A strict-correlation bound on the ground state of five electrons hopping on 9 sites in a row

A finite lattice model has five spin-polarized electrons, at most one per site. The sites are at A 0, B 1, C 2, D 3, E 4, F 5, G 6, H 7, J 8. The Coulomb pair energy 60/r is rounded to w = 60, 30, 20, 15, 12, 10, 9, 8 at distances r = 1, 2, 3, 4, 5, 6, 7, 8. A trap 18r² around E gives the rounded site energies v = A 288, B 162, C 72, D 18, E 0, F 18, G 72, H 162, J 288. With n_i counting the particles on site i, the Hamiltonian is Ĥ = T + Σ v_i n_i + W, where W is the total repulsion and T hops with amplitude −t = −5 along the bonds AB, BC, CD, DE, EF, FG, GH, HJ. E₀ is its lowest eigenvalue.

Bounds are rounded outwards (lower ones down, upper ones up). Gaps come from the printed numbers.

The pair energies are
   B  C  D  E  F  G  H  J
A 60 30 20 15 12 10  9  8
B    60 30 20 15 12 10  9
C       60 30 20 15 12 10
D          60 30 20 15 12
E             60 30 20 15
F                60 30 20
G                   60 30
H                      60

Upper bounds. Without hopping, the best configuration (list of occupied sites) is CDEFG, with repulsion 60 + 30 + 20 + 15 + 60 + 30 + 20 + 60 + 30 + 60 = 385 and site energy 180, so E₀ ≤ 565. A trial vector from diagonalizing 126 states gives E₀ ≤ 563.813017, with ⟨n⟩ = A 2×10⁻⁵, B 0.01, C 0.99, D 1.00, E 1.00, F 1.00, G 0.99, H 0.01, J 2×10⁻⁵. Gaps are relative to the 1.186983 that hopping gains.

Lower bounds. For any potential u, Ĥ = (T + Σ (v_i + u_i) n_i) + (W − Σ u_i n_i). The first part describes free fermions, and is at least the sum of its lowest filled levels, which are rounded down here. The second is classical, and is at least its minimum over the 126 configurations.
1. Take u = 0. The filled levels sum to −2.481933 + 17.539487 + 20.015514 + 72.182699 + 72.188604 = 179.444371. The classical minimum is 193, at ACEGJ. So E₀ ≥ 372.444371 (gap 16122%).
2. Take u = −v, which leaves bare hopping. The filled levels sum to −9.510566 − 8.090170 − 5.877853 − 3.090170 + 0.000000 = −26.568759. The classical minimum is 385 + 180 = 565, at CDEFG. So E₀ ≥ 538.431241 (gap 2138%).
3. Take the mean field of the trial occupations, Σ_{j≠i} w_ij ⟨n_j⟩, rounded and shifted: u = (0, 49, 39, 83, 93, 83, 39, 49, 0). The filled levels sum to 88.575133 + 98.895789 + 102.886033 + 112.853914 + 113.288534 = 516.499403. The classical minimum is 290 − 357 = −67, at BDEFH. So E₀ ≥ 449.499403 (gap 9631%).
4. Maximize over u, which is Kohn–Sham theory with the strictly correlated functional, and round: u = (0, 40, 88, 103, 108, 103, 88, 40, 0). The filled levels sum to 104.820258 + 120.364334 + 123.528391 + 160.041723 + 160.057379 = 668.812085. The classical minimum is 277 − 382 = −105, at ACDFG (tied with ACEFG, BCEFG, BDEFG, CDEFG, CDEFH, CDEGH, CDEGJ and CDFGJ). So E₀ ≥ 563.812085 (gap 0.079%).

Before u is rounded, mixtures of the free ground states and of the classical minima share one density, A ≈0, B 0.01, C 0.99, D 1.00, E 1.00, F 1.00, G 0.99, H 0.01, J ≈0 (uncertified). The determinant of the filled levels is itself a trial state, with energy at most 563.9. The gap of 0.000932 has two sources: the trial vector lies 0.000105 above step 4's sum of levels and 0.000827 above its classical minimum. Three of the vector's likeliest configurations are
configuration | repulsion W | Σu | W − Σu above its minimum | probability
CDEFG | 385 | 490 | 0 | 0.9723
BDEFG | 337 | 442 | 0 | 0.0137
CDEFH | 337 | 442 | 0 | 0.0137

Changing the hopping, with u optimized anew and each gap relative to that hopping's gain:
t | E₀ ≥, with u = 0 | E₀ ≥, best u | E₀ ≤ | gap
1 | 372.9 | 564.95238503 | 564.95238661 | 0.0033%
3 | 372.7 | 564.571762 | 564.571885 | 0.029%
5 | 372.4 | 563.812085 | 563.813017 | 0.079%
10 | 370.7 | 560.2780 | 560.2922 | 0.30%
30 | 352.9 | 524.69 | 525.46 | 1.9%
100 | 151.3 | 241.57 | 251.48 | 3.2%